Ground-state bootstrap of a chain of double wells

On the whole of ℝ⁴, with ħ = 1, H = ½(p_x² + p_y² + p_z² + p_w²) + V and
  V = −0.5(x² + y² + z² + w²) + 0.25(x⁴ + y⁴ + z⁴ + w⁴) + 2(x²y² + y²z² + z²w²).
Bound the ground energy E₀ on both sides.

Bounds, including derived ones, are rounded outwards (lower ones down, upper ones up). Widths and growth factors come from the printed numbers, and keep two significant digits.

Expanded, V = 0.25x⁴ + 2x²y² + 0.25y⁴ + 2y²z² + 0.25z⁴ + 2z²w² + 0.25w⁴ − 0.5x² − 0.5y² − 0.5z² − 0.5w². The ground state is invariant under w → −w, z → −z, y → −y, x → −x and (x, y, z, w) → (w, z, y, x). The partial derivatives of V are
  V_x = x³ + 4xy² − x
  V_y = 4x²y + y³ + 4yz² − y
  V_z = 4y²z + z³ + 4zw² − z
  V_w = 4z²w + w³ − w
Stationarity, ⟨[H, O]⟩ = 0, gives
  O = xp_x: ⟨p_x²⟩ = ⟨x⁴⟩ + 4⟨x²y²⟩ − ⟨x²⟩
  O = yp_y: ⟨p_y²⟩ = 4⟨x²y²⟩ + ⟨y⁴⟩ + 4⟨y²z²⟩ − ⟨y²⟩
So E₀ = ⟨ε⟩, with ε = 0.75x⁴ + 6x²y² + 0.75y⁴ + 6y²z² + 0.75z⁴ + 6z²w² + 0.75w⁴ − x² − y² − z² − w².

Every state has ⟨O†O⟩ ≥ 0, and the ground state also has ⟨O†[H, O]⟩ ≥ 0, as O cannot lower its energy. For O = ∂_x + W, with a polynomial W, these are ⟨P⟩ ≥ 0 and ⟨N⟩ ≥ 0, where
  P = xV_x + W² − W_x, N = ½V_xx − 2WV_x + 0.5|∇W|², and likewise in the other variables.

From below:
  O = ∂_x + 0.7x: P₁ = x⁴ + 4x²y² − 0.51x² − 0.7
  O = ∂_y + 0.7y: P₂ = 4x²y² + y⁴ + 4y²z² − 0.51y² − 0.7
  O = ∂_z + 0.7z: P₃ = 4y²z² + z⁴ + 4z²w² − 0.51z² − 0.7
  O = ∂_w + 0.7w: P₄ = 4z²w² + w⁴ − 0.51w² − 0.7
  ε − 0.5P₁ − 0.5P₂ − 0.5P₃ − 0.5P₄ = 0.25x⁴ + 2x²y² + 0.25y⁴ + 2y²z² + 0.25z⁴ + 2z²w² + 0.25w⁴ − 0.745x² − 0.745y² − 0.745z² − 0.745w² + 1.4
This equals 0.23 + 1.51x²y² + 1.99y²z² + 1.51z²w² + vᵀGv, where the positive pivots of G's Gaussian elimination show that it is a sum of squares:
  v = (w², z², y², x², 1), G = [0.25, 0.245, 0, 0, −0.3725; 0.245, 0.25, 0.005, 0, −0.3725; 0, 0.005, 0.25, 0.245, −0.3725; 0, 0, 0.245, 0.25, −0.3725; −0.3725, −0.3725, −0.3725, −0.3725, 1.17], pivots ≈ 0.25, 0.0099, 0.25, 0.0075, 0.053
Hence E₀ ≥ 0.23.

From above:
  O = ∂_x + 2.7x: N₅ = −5.4x⁴ − 21.6x²y² + 6.9x² + 2y² + 3.145
  O = ∂_y + 3.4y: N₆ = −27.2x²y² − 6.8y⁴ − 27.2y²z² + 2x² + 8.3y² + 2z² + 5.28
  O = ∂_z + 3.4z: N₇ = −27.2y²z² − 6.8z⁴ − 27.2z²w² + 2y² + 8.3z² + 2w² + 5.28
  O = ∂_w + 2.7w: N₈ = −21.6z²w² − 5.4w⁴ + 2z² + 6.9w² + 3.145
  −ε − 0.15N₅ − 0.13N₆ − 0.13N₇ − 0.15N₈ = 0.06x⁴ + 0.776x²y² + 0.134y⁴ + 1.072y²z² + 0.134z⁴ + 0.776z²w² + 0.06w⁴ − 0.295x² − 0.639y² − 0.639z² − 0.295w² − 2.3163
This equals −3.5 + 0.654x²y² + 0.932y²z² + 0.654z²w² + vᵀGv:
  v = (w², z², y², x², 1), G = [0.06, 0.061, 0, 0, −0.1475; 0.061, 0.134, 0.07, 0, −0.3195; 0, 0.07, 0.134, 0.061, −0.3195; 0, 0, 0.061, 0.06, −0.1475; −0.1475, −0.3195, −0.3195, −0.1475, 1.1837], pivots ≈ 0.060, 0.072, 0.066, 0.0036, 0.054
Hence E₀ ≤ 3.5.

Give weight 1 to x, y, z and w and weight 2 to each momentum. Both conditions, for all O up to a total weight, and stationarity, for products of two such O, form a semidefinite program in the moments. Its least and greatest ⟨H⟩ bound E₀, and its duals are checked exactly. The width between the bounds is relative to the zero-point energy, E₀ − min V ≈ 2.20.

constraints | free moments | lower | upper | width | seconds
⟨V⟩ with position moments only | 8 | −0.5001 | none | — | 0.05
weight 2, without ⟨O†[H, O]⟩ ≥ 0 | 8 | 0.29 | none | — | 0.07
weight 2 (19 operators) | 8 | 0.29 | 3.44 | 1.4 | 0.09
weight 3 (55 operators) | 22 | 1.679 | 1.93 | 0.11 | 0.4
weight 4 (140 operators) | 51 | 1.69931 | 1.7064 | 0.0032 | 1
weight 5 (316 operators) | 109 | 1.6997108 | 1.699782 | 3.2×10⁻⁵ | 6
weight 6 (660 operators) | 216 | 1.69971952 | 1.69972019 | 3.0×10⁻⁷ | 66

Trial states give E₀ ≤ 1.776 (Hartree product) and E₀ ≤ 1.69972013 (15 oscillator states a variable). The bootstrap's upper bound passes the first at weight 4.

With constraints left out at weight 4, each bound's distance from the opposite end of the best interval, [1.69971952, 1.69972013], grows by the factor in brackets:

restriction | lower | upper
no O above weight 2 mixes variables | 0.93 (×1900) | 3.11 (×210)
⟨O†O⟩ only without momenta | 0.89 (×2000) | 2.25 (×82)
⟨O†[H, O]⟩ ≥ 0 only to weight 3, stationarity kept | 1.679 (×51) | 1.93 (×34)
⟨O†O⟩ only to weight 3 | 1.680 (×48) | 1.82 (×18)
no O of weight 4 acts on x or w | 1.689 (×26) | 1.88 (×27)

The same constraints bound other means. The further columns are uncertified.

mean of | certified at weight 4 | a loose optimum at weight 2, without ⟨O†[H, O]⟩ ≥ 0 | Hartree product state
x² | [0.4486, 0.4543] | 0.73 | 0.43
y² | [0.3229, 0.3268] | 0.73 | 0.30
x²y² | [0.1160, 0.1179] | 0 within 10⁻⁴ | 0.13
y²w² | [0.1481, 0.1547] | 1.07 | 0.13
x⁴ | [0.560, 0.571] | 1.07 | 0.51
p_x² | [0.5806, 0.5841] | 0.34 | 0.59

O = x − 0.04x³ − 0.12xy² + 0.02xz² has zero mean, ⟨O[H, O]⟩ ≤ 0.4248 and ⟨O²⟩ ≥ 0.3853, so E₁ − E₀ ≤ 1.103 (diagonalization gives 1.088). The variance of y is at least 0.322, so the dipole sum rule makes its polarizability at least 4 × 0.322² ≥ 0.414. The harmonic approximation min V + ½Σω, with min V ≈ −0.5 and ω ≈ 1.41, 1.41, 1.73, 2.65, gives 3.1, which is provably too high.